Weighted clusters for the spin-1/2 XXZ model on the bond-decorated CdSO₄ net, J = (0.5, 1), Δ = −0.5

Spins 1/2 sit on the infinite CdSO₄ net with an extra site on every bond. Its 3D cell has six sites (A1, A2, B1, B2, C1, C2), and B1(−1,0,0) is B1 shifted by (−1,0,0) cells. Each cell's eight bonds form two symmetry classes:
class 1, J₁ = 0.5: A1–B1, A1–B1(−1,0,0), A2–B2, A2–B2(0,1,0) (making chains)
class 2, J₂ = 1: A1–C1, A1–C2, A2–C1, A2–C2(0,0,−1) (making chains)
H = Σ J (SˣᵢSˣⱼ + SʸᵢSʸⱼ + Δ SᶻᵢSᶻⱼ) counts each bond once, with Δ = −0.5 and ħ = 1. Bound the ground-state energy per site, e.

Bounds are rounded outwards (lower ones down, upper ones up), and a tiny safety margin can shift even round values. Gaps and percentages come from the printed numbers.

Let t₁, t₂ be the means of ⟨SˣSˣ + SʸSʸ⟩ over each class and z₁, z₂ those of ⟨SᶻSᶻ⟩ over each class. Then e = (1/3)t₁ + (2/3)t₂ − (1/6)z₁ − (1/3)z₂. One bond splits by its total Sᶻ, with levels −0.1875, 0.3125, −0.0625 in class 1; −0.375, 0.625, −0.125 in class 2. Term by term, e ≥ −(2/3) × 0.1875 − (2/3) × 0.375 = −0.3750.

Any state bounds e from above. These repeat a unit along the given cell vectors, perhaps with commuting or disjoint gates on top, so that interval arithmetic can evaluate them on the infinite lattice.
optimized unit | repeated by | e ≤
six unentangled spins | (1,0,0) (0,1,0) (0,0,1) | −0.25 + 10⁻⁶
six spins with 8 commuting gates exp(−iθSᶻSᶻ), one a bond, in local axes | (1,0,0) (0,1,0) (0,0,1) | −0.2587
one 12-site cluster | (1,0,0) (0,2,0) (0,1,−1) | −0.2586
one 12-site cluster joined by three 4-site gates | (1,0,0) (0,2,0) (0,1,−1) | −0.2607

For Anderson's cluster bound, spread one cell's total couplings, 2 for t₁, 4 for t₂, −1 for z₁ and −2 for z₂, over the matching terms in a cluster, to make an operator W. Averaged over its symmetry copies, ⟨W⟩ = 6e in the ground state, so e ≥ λ/6 for its lowest eigenvalue λ. The weights can be tuned, and other terms added with weights that cancel over equivalent places, since neither changes that average. These are six of 45 clusters tried with tuned weights, each the best trade-off of bound and simplicity in its size range, except V, picked as a weaker contrast:
I, A1 with its four neighbours: A1, B1, B1(−1,0,0), C1, C2
II, A1 with its four neighbours and two further sites: A1, B1, B1(−1,0,0), C1, C2, A2, A2(0,0,1)
III, C1 with its two neighbours and six further sites: C1, A1, A2, C2, C2(0,0,−1), B1, B2, B1(−1,0,0), B2(0,1,0)
IV, C1 with its two neighbours and eight further sites: C1, A1, A2, C2, C2(0,0,−1), A1(0,0,−1), A2(0,0,1), B1, B2, B1(−1,0,0), B2(0,1,0)
V, a dodecagon: A1, C1, A2, B2, A2(0,−1,0), C1(0,−1,0), A1(0,−1,0), C2(0,−1,0), A2(0,−1,1), B2(0,0,1), A2(0,0,1), C2
VI, a class-2 bond with its four neighbours and eight further sites: A1, C1, A2, C2, A2(0,0,1), C2(0,0,−1), A1(0,0,−1), B1, B1(−1,0,0), B2, B2(0,1,0), A1(1,0,0), A1(−1,0,0), C1(0,0,1)

The table has certified lower bounds on e, with the number of free weights in brackets. The gap is from a row's best bound to the best trial state's energy, relative to that energy's magnitude, 0.2607.
cluster | sites | bonds by class | equal weights | tuned weights | added pair terms | added four-site terms | gap | seconds
I | 5 | 2+2 | −0.2783 | none free | none free | none free | 6.8% | <0.1
II | 7 | 2+4 | −0.2786 | −0.2723 (2) | none free | none free | 4.4% | 0.4
III | 9 | 4+4 | −0.2714 | −0.2696 (2) | −0.2689 (4) | −0.2689 (15) | 3.1% | 0.9
IV | 11 | 4+6 | −0.2735 | −0.2682 (4) | −0.2678 (12) | −0.2678 (110) | 2.7% | 4
V | 12 | 4+8 | −0.2769 | −0.2769 (2) | none free | not run | 6.2% | 0.5
VI | 14 | 6+7 | −0.2755 | −0.2672 (16) | −0.2664 (66) | not run | 2.2% | 43
On VI, tuned weights close 56% of the gap from −0.2755 and added pair terms 5.4%. The 11 sites of IV beat the 12 of V by 0.0091.

Number the sites of IV from 1 to 11. Each row's terms share its weight evenly.
for | terms | equal weight | mean in a ground state of that W | tuned weight
t₁ | 2–8, 2–10, 3–9, 3–11 | 2 | −0.300 | 2
t₂ | 1–2, 1–3 | 4/3 | −0.281 | 2.74
t₂ | 2–4, 3–5 | 4/3 | −0.262 | 0.81
t₂ | 4–7, 5–6 | 4/3 | −0.382 | 0.45
z₁ | 2–8, 2–10, 3–9, 3–11 | −1 | −0.052 | −1
z₂ | 1–2, 1–3 | −2/3 | −0.042 | −1.71
z₂ | 2–4, 3–5 | −2/3 | −0.035 | 0.04
z₂ | 4–7, 5–6 | −2/3 | −0.133 | −0.33
Equal weights let t₂ be −0.382 on 4–7 but −0.262 on the equivalent 2–4. Tuning gives these two terms the weights 0.23 and 0.41, and both means become −0.295 in a mixture of the tuned W's lowest states. For total Sᶻ = 1/2, 3/2, 5/2, 7/2, 9/2, W's lowest levels are −1.6092, −1.5802, −1.5135, −1.3897, −1.1545, and no other sector goes below the least of them. With these rounded weights, interval Cholesky factorization proves W ≥ −1.6092, so e ≥ −0.2682.

That optimum still tells apart operators that the lattice makes equivalent. Added terms equalize the set below, the best of up to four tried, using one of the eight further free weights.
added terms | mean beforehand | weight
SˣSˣ + SʸSʸ on 2–9, 2–11, 3–8, 3–10 | −0.249 | 0.19
SˣSˣ + SʸSʸ on 6–9, 6–11, 7–8, 7–10 | −0.269 | −0.19
The eight earlier weights are now 2, 2.04, 1.13, 0.83, −1, −1.04, −0.26, −0.7. With this rounding, W ≥ −1.6074, so e ≥ −0.2679, a gain of 0.0003. The table's −0.2678 comes from a separate certificate, with all twelve free weights tuned to seven decimals.

The best lower bound is the table's entry for VI with added pair terms, whose certificate isn't printed. So −0.2664 ≤ e ≤ −0.2607, which is 0.0107 to 0.0164 below the unentangled state's −0.25. Quantum Monte Carlo on 1536 sites at temperature 1/40 gives an uncertified −0.2619 ± 0.0001, 79% of the way from the lower bound to the upper.
uncertified mean | optimum of cluster VI | best trial state | difference × coefficient in e
t₁ | −0.2772 | −0.2637 | 0.0045
t₂ | −0.2942 | −0.2879 | 0.0042
z₁ | −0.0328 | −0.0237 | −0.0015
z₂ | −0.0503 | −0.0452 | −0.0017
The last column adds up to 0.0055, which differs from cluster VI's gap of 0.0057 owing to rounding.

Retuning cluster IV, without added terms, at other values of Δ gives these bounds, beside its uncertified means:
Δ | e ≥ | t₁ | t₂ | z₁ | z₂
−1.1 | −0.2751 | 0.00 | 0.00 | 0.25 | 0.25
−0.9 | −0.2527 | −0.28 | −0.28 | −0.03 | −0.03
−0.7 | −0.2596 | −0.28 | −0.29 | −0.04 | −0.04
−0.3 | −0.2784 | −0.29 | −0.30 | −0.04 | −0.06
−0.1 | −0.2899 | −0.28 | −0.30 | −0.05 | −0.07
0.3 | −0.3164 | −0.28 | −0.30 | −0.05 | −0.08
Used as a trial state at another Δ, the original ground state has energy e + ((1/3)z₁ + (2/3)z₂)(Δ + 0.5), which can't be below that row's bound. Since e ≤ −0.2607, Δ = 0.3 gives (1/3)z₁ + (2/3)z₂ ≥ (−0.3164 + 0.2607)/0.8 ≥ −0.070 and Δ = −0.9 gives (1/3)z₁ + (2/3)z₂ ≤ (−0.2527 + 0.2607)/(−0.4) ≤ −0.020.